Entropy of a five-state model with exclusions on the square lattice

Each site of the infinite square lattice is in one of the states a, b, c, d, e. Nearest neighbours may not form the pairs ae, bd, cc, cd or ce, in either order. All allowed configurations have weight 1. Bound κ = lim Z^(1/N), where Z sums these weights on a rectangle of N sites with free boundaries. The entropy per site is ln κ.

Bounds are rounded outwards (lower ones down, upper ones up), and the gaps between them come from the printed numbers.

Let λₙ and μₙ be the growth factors of Z per row on an open strip and on a cylinder, with rows of n sites. Building Z column by column instead uses a matrix S that is symmetric, because the weights are mirror symmetric. Rayleigh's principle for S, with half of a strip as trial vector, gives κ^(n−m) ≥ λₙ/λₘ for odd m < n, and tr Sⁿ gives κⁿ ≤ μₙ for even n (Calkin–Wilf).

Each growth factor is the top eigenvalue of a transfer matrix T. Rows equivalent under spatial symmetry or exchanging a with b and d with e form one class. Entry (i, j) sums the weights of all rows of class j that can follow one of class i. Rows that are forbidden, or that nothing can follow, are left out.

Strip of 1, on a, c, d: T = [2 1 1; 2 0 0; 1 0 2] has the characteristic factor x³ − 4x² + x + 4, so λ₁ ≈ 3.3429.
Strip of 2, on aa, ab, ac, ad, dd, de: T = [2 2 4 2 1 0; 2 2 4 2 0 1; 2 2 2 1 0 0; 1 1 1 3 1 1; 1 0 0 2 2 2; 0 1 0 2 2 2] maps (44, 44, 31, 29, 22, 22) to (380, 380, 267, 250, 190, 190), so 267/31 ≤ λ₂ ≤ 190/22. Numerically, λ₂ ≈ 8.6279. Closing it changes nothing, so μ₂ = λ₂.
Strip of 3, on aaa, aab, aac, aad, aba, abc, abe, aca, acb, ada, add, ade, cac, cad, dad, ddd, dde, ded: T = [2 4 4 2 2 4 2 2 2 1 2 0 2 2 1 1 0 0; 2 4 4 2 2 4 2 2 2 1 1 1 2 2 0 0 1 0; 2 4 2 1 2 2 1 2 2 1 1 0 0 0 0 0 0 0; 1 2 1 3 1 1 2 1 1 1 2 1 0 2 1 1 1 0; 2 4 4 2 2 4 2 2 2 1 0 2 2 2 1 0 0 1; 2 4 2 1 2 2 1 2 2 1 0 1 0 0 0 0 0 0; 1 2 1 2 1 1 3 1 1 1 1 2 0 2 1 0 1 1; 2 4 4 2 2 4 2 0 0 0 0 0 2 2 1 0 0 0; 2 4 4 2 2 4 2 0 0 0 0 0 2 2 0 0 0 0; 1 2 2 2 1 2 2 0 0 2 2 2 1 2 1 1 0 1; 1 1 1 2 0 0 1 0 0 1 3 2 0 1 1 1 2 1; 0 1 0 1 1 1 2 0 0 1 2 3 0 1 1 1 2 1; 2 4 0 0 2 0 0 2 2 1 0 0 0 0 0 0 0 0; 1 2 0 2 1 0 2 1 1 1 1 1 0 0 0 0 0 0; 1 0 0 2 1 0 2 1 0 1 2 2 0 0 2 1 2 1; 1 0 0 2 0 0 0 0 0 1 2 2 0 0 1 2 4 2; 0 1 0 1 0 0 1 0 0 0 2 2 0 0 1 2 4 2; 0 0 0 0 1 0 2 0 0 1 2 2 0 0 1 2 4 2] maps (49, 48, 34, 29, 49, 34, 29, 39, 38, 30, 19, 19, 25, 20, 20, 15, 14, 15) to (1123, 1102, 785, 660, 1123, 785, 660, 886, 866, 697, 441, 441, 572, 455, 457, 349, 318, 349), so 318/14 ≤ λ₃ ≤ 349/15. Numerically, λ₃ ≈ 22.941.
Cylinder of 3, on aaa, aab, aac, aad, abc, add, ddd, dde: T = [2 6 6 3 6 3 1 0; 2 6 6 3 6 1 0 1; 2 6 4 2 4 1 0 0; 1 3 2 4 2 3 1 1; 2 6 4 2 4 0 0 0; 1 1 1 3 0 4 1 3; 1 0 0 3 0 3 2 6; 0 1 0 1 0 3 2 6] maps (54, 52, 42, 29, 41, 18, 15, 12) to (1074, 1035, 828, 573, 810, 358, 297, 237), so 828/42 ≤ μ₃ ≤ 1035/52. Numerically, μ₃ ≈ 19.815.

Each eigenvalue lies between a Rayleigh quotient and the largest ratio (Tv)ᵢ/vᵢ of a positive vector (Collatz–Wielandt), and what follows uses those enclosures unrounded, or the exact values. The table takes the best m, and gives the least gap so far in ln κ over the entropy, Δ ≈ 0.994 per site. The times at n = 3 and 5 include finding μₙ.
n | m | κ ≥ | κ ≤ | gap/Δ | time
2 | 1 | 2.5809 | 2.9374 | 13% | <0.01 s
3 | 1 | 2.6196 | – | 12% | 0.01 s
4 | 3 | 2.6846 | 2.7112 | 0.99% | 0.02 s
5 | 3 | 2.6904 | – | 0.77% | 0.08 s
6 | 5 | 2.7003 | 2.7032 | 0.11% | 0.6 s
7 | 5 | 2.7011 | – | 0.078% | 0.6 s
8 | 7 | 2.70239 | 2.70273 | 0.013% | 17 s

The trial vector may also weight the states a, b, c, d, e along each side of the strip: (4, 4, 3, 2, 2) lifts √(λ₃/λ₁) from 2.61963 to 2.70219, and (2, 2, 2, 1, 1) lifts √(λ₅/λ₃) from 2.69045 to 2.70240.

Altogether 2.70240 ≤ κ ≤ 2.70273, so 0.99414 ≤ ln κ ≤ 0.99427. With activities exp(∓0.05) for state c, μ₈ gives κ ≤ 2.68325 and κ ≤ 2.72298. By convexity, with κ ≥ 2.70240, its share ρ of the sites obeys 0.1422 ≤ ρ ≤ 0.1518.